Two electrons and a fixed charge of 1.5, lowest ³S state: a moment bootstrap for the energy, and which identities to add

Electrons 1 and 2 move around a fixed nucleus of charge 1.5. Their distances from it are a and b, and from each other u, and ∇ acts on the coordinates of both. E is the lowest level with orbital angular momentum 0 whose spatial wave function is antisymmetric in 1 and 2. In atomic units
  H = −∇²/2 + V, with V = −3/(2a) − 3/(2b) + 1/u.
A large variational calculation gives E ≈ −1.17763 (computed), and the continuum for this symmetry starts at −1.125. The task is to prove a lower bound without a basis set.

Use Hylleraas's coordinates s = a + b, t = a − b and u. Let p = ab, and let c = (a² + b² − u²)/(2ab) be the cosine of the angle at the nucleus. So V = 1/u − 3s/(2p), and the configurations are |t| ≤ u ≤ s. The lowest state is unique and has no nodes beyond those that its symmetry forces, so it is χ times a function of s, t and u that is even in t, where χ = st. As ∇²χ = 0, ∇²(χf) = χΔf, where Δf = ∇²f + 2∇χ·∇f/χ. Then
  |∇s|² = 2, |∇t|² = 2, |∇u|² = 2, ∇s·∇t = 0, ∇s·∇u = s(1 − c)/u, ∇t·∇u = t(1 + c)/u, Δs = 4/s + 2s/p, Δt = 4/t − 2t/p, Δu = 8/u.

Let ψ be the lowest state, ⟨X⟩ the mean of X with weight |ψ|², and g = ∇ ln(ψ/χ). For any function f, ⟨f(H − E)⟩ = 0, which after integrating by parts reads
  ⟨f|g|²/2 + f(V − E) − Δf/4⟩ = 0.
For any vector field Y, integrating by parts gives
  ⟨Y·g + div Y/2⟩ = 0,
where div includes the weight |χ|², so that div(h∇v) = ∇h·∇v + hΔv. Here Y and ∇f must stay bounded near the charges, have no jumps, and grow at most like a power, so that no boundary term is left. The bootstrap keeps a few of these identities, forgets that they come from a wave function, and allows any probability distribution of the configuration and of g that satisfies them. The bound is the lowest energy of any allowed distribution. An identity that this distribution already satisfies can't improve it alone. One that it violates may not either, if other distributions tie with it. To prove a bound, add the identities with multipliers, so that f and Y become sums, and κ multiplies the virial theorem, ⟨|g|²/2 − V′/2⟩ = 0, where V′ is the derivative of V with respect to a dilation, which multiplies each term by its degree in length. Completing the square in g gives
  ⟨f(V − E) − κV′/2 − Δf/4 + div Y/2 − |Y|²/(2(f + κ))⟩ ≤ 0, provided that f ≥ 0 and f + κ ≥ 0.
So if the function in these brackets is nowhere negative with E₀ in place of E, then (E − E₀)⟨f⟩ ≥ 0, and E ≥ E₀. “Proved” means that this was verified rigorously for all configurations by Bernstein subdivision. Proved bounds are rounded down, and the gaps and their percentages come from the bounds and E as printed. Limits are for ε → 0⁺, and a vanishing probability can still add to a mean that is large there. The distributions are rounded, so they meet even the kept identities only to within about 3% of their terms.

Each round scans a list of 25 simple identities for single additions, taking each f with its matching Y. It also looks for groups, by adding all the identities up to some degree and, if they gain, dropping the least useful in turn. It sets aside additions that gain too little, are numerically doubtful, or would bring more than 8 new identities or 20 in all. Of the rest it keeps the one with the largest estimate of ln(old gap/new gap)/(n + 1), even if another has a better bound. Here n is the number of identities added, and the gap is to the computed E. Any other additions shown are picked afterwards, and only if their bounds are worse and don't nearly tie. The tests on the distributions also come afterwards, and play no part in the choice.

Start with (1) and (2):
  (1) f = 1: ⟨|g|²⟩/2 + ⟨1/u⟩ − 3⟨s/p⟩/2 − E = 0.
  (2) Y = ∇s: ⟨∇s·g⟩ + 2⟨1/s⟩ + ⟨s/p⟩ = 0.
With f = 1 and Y = 1.5∇s, E ≥ −2.25 is proved, which leaves a gap of 1.1 to the computed E.
The allowed distribution with the lowest energy is about this one (computed), which no wave function has:
  probability 1 at s = 1/ε, t = 0, u = 1/ε (both far away, in line on opposite sides of the nucleus), with g = −1.5∇s
  probability 1.5ε at s = 5 + ε, t = 5, u = 5 (electron 2 at the nucleus, in line on the same side of the nucleus), with g = −1.5∇s

Round 1. Some of the candidate identities, tested on this distribution with E = −2.25:
  (3) Y = t∇t: ⟨t∇t·g⟩ + 3 − ⟨t²/p⟩ = 0.
    Here the left side is 0 + 3.0 − 15.0 ≈ −12.0.
  (4) f = s: ⟨s|g|²⟩/2 − ⟨1/s⟩ + ⟨s/u⟩ − ⟨s/p⟩/2 − 3⟨s²/p⟩/2 − E⟨s⟩ = 0.
    Here the left side tends to +∞.
  (5) Y = u∇s: ⟨u∇s·g⟩ + ⟨s(1 − c)/u⟩/2 + 2⟨u/s⟩ + ⟨su/p⟩ = 0.
    Here the left side tends to −∞.
  (6) The virial theorem, from ⟨[H, G]⟩ = 0 for the generator G of dilations: ⟨|g|²⟩/2 + ⟨1/u⟩/2 − 3⟨s/p⟩/4 = 0.
    Here the left side is 2.25 + 0 − 2.25 ≈ 0.00.
  (7) Y = ∇u: ⟨∇u·g⟩ + 4⟨1/u⟩ = 0.
    Here the left side is −3.00 + 0 ≈ −3.00.
Adding identities to those kept so far would give (computed):
  (6): no gain (meaning under about 1% of what is left to gain)
  (7): no gain
  (3), (4) and (5): E ≥ −1.29
Keep (3), (4) and (5). Leaving one of them out would give, for example (computed):
  (3) and (4) alone: no gain
  (4) and (5) alone: no gain
With f = 1 + 0.14s and Y = (1.7 + 0.07u)∇s − 0.14t∇t, E ≥ −1.295 is proved, which leaves a gap of 0.12.
The allowed distribution with the lowest energy is about this one (computed), which no wave function has:
  probability 0.51 at s = 6.88, t = 5.95, u = 5.95 (in line on the same side of the nucleus), with g = −1.08∇s + 0.424∇t
  probability 0.49 at s = 5.8, t = 4.2, u = 5.8 (in line on opposite sides of the nucleus), with g = −1.16∇s + 0.32∇t
  probability 0.65ε at s = 1/ε + 10, t = 1/ε, u = 1/ε + 5 (electron 1 far away, 90° apart as seen from the nucleus), with g = −0.5∇s + ∇t

Round 2. Some of the candidate identities, tested on this distribution with E = −1.295:
  (7) as above.
    Here the left side is −0.704 + 0.681 ≈ −0.023.
  (8) f = u: ⟨u|g|²⟩/2 − 2⟨1/u⟩ + 1 − 3⟨su/p⟩/2 − E⟨u⟩ = 0.
    Here the left side is 9.0 − 0.3 + 1.0 − 16.9 + 8.5 ≈ 1.3.
  (6) as above.
    Here the left side is 1.40 + 0.09 − 1.42 ≈ 0.07.
Adding identities to those kept so far would give (computed):
  (7): no gain
  (7) and (8): E ≥ −1.220
  (8): E ≥ −1.247
  (6): E ≥ −1.291
Keep (7) and (8). With f = 1 + 0.1s + 0.8u and Y = (1.61 + 0.847u)∇s − 0.52t∇t + 0.22∇u, E ≥ −1.222 is proved, which leaves a gap of 0.044.
The allowed distribution with the lowest energy is about this one (computed), which no wave function has:
  probability 0.53 at s = 7.19, t = 6.23, u = 7.19 (in line on opposite sides of the nucleus), with g = −1.03∇s + 0.434∇t − 0.029∇u
  probability 0.47 at s = 5.73, t = 3.89, u = 3.89 (in line on the same side of the nucleus), with g = −1.05∇s + 0.432∇t − 0.047∇u
  probability 0.65ε² at s = 1/ε² + 1/ε, t = 1/ε², u = 1/ε² (both far away, in line on the same side of the nucleus), with g = −0.941∇s + 0.578∇t

Round 3. Some of the candidate identities, tested on this distribution with E = −1.222:
  (9) Y = u∇u: ⟨u∇u·g⟩ + 5 = 0.
    Here the left side is −5.91 + 5.00 ≈ −0.91.
  (10) Y = s∇s: ⟨s∇s·g⟩ + 3 + ⟨s²/p⟩ = 0.
    Here the left side is −14.9 + 3.0 + 12.0 ≈ 0.1.
  (11) f = u²: ⟨u²|g|²⟩/2 − 5 + ⟨u⟩ − 3⟨su²/p⟩/2 − E⟨u²⟩ = 0.
    Here the left side tends to +∞.
  (12) f = t²: ⟨t²|g|²⟩/2 − 3 + ⟨t²/u⟩ + ⟨t²/p⟩ − 3⟨st²/p⟩/2 − E⟨t²⟩ = 0.
    Here the left side tends to +∞.
  (13) Y = t²∇s: ⟨t²∇s·g⟩ + 2⟨t²/s⟩ + ⟨st²/p⟩ = 0.
    Here the left side tends to −∞.
  (14) f = su: ⟨su|g|²⟩/2 + ⟨s(c − 5)/u⟩/2 − ⟨u/s⟩ + ⟨s⟩ − ⟨su/p⟩/2 − 3⟨s²u/p⟩/2 − E⟨su⟩ = 0.
    Here the left side tends to +∞.
  (15) Y = su∇s: ⟨su∇s·g⟩ + ⟨s²(1 − c)/u⟩/2 + 3⟨u⟩ + ⟨s²u/p⟩ = 0.
    Here the left side tends to −∞.
  (16) Y = st∇t: ⟨st∇t·g⟩ + 3⟨s⟩ − ⟨st²/p⟩ = 0.
    Here the left side tends to +∞.
  (6) as above.
    Here the left side is 1.28 + 0.10 − 1.34 ≈ 0.04.
Adding identities to those kept so far would give (computed):
  (9): E ≥ −1.219
  (10), (11), (12), (13), (14), (15) and (16): E ≥ −1.193
  (6): E ≥ −1.219
Keep (10), (11), (12), (13), (14), (15) and (16). Leaving one of them out would give, for example (computed):
  (10), (11), (12), (13), (14) and (15) alone: E ≥ −1.217
  (10), (11), (12), (13), (14) and (16) alone: E ≥ −1.197
With f = 1 + 0.91s + 1.4u + 0.176su + 0.13t² − 0.053u² and Y = (1.96 + 0.9s + 1.63u + 0.12su + 0.11t²)∇s + (−0.89t − 0.15st)∇t + 0.45∇u, E ≥ −1.1939 is proved, which leaves a gap of 0.016.
One more round was tried, but did not end in a better proved bound.

With 14 identities, the gap is 1.5% of the first one, and 31% of the binding energy.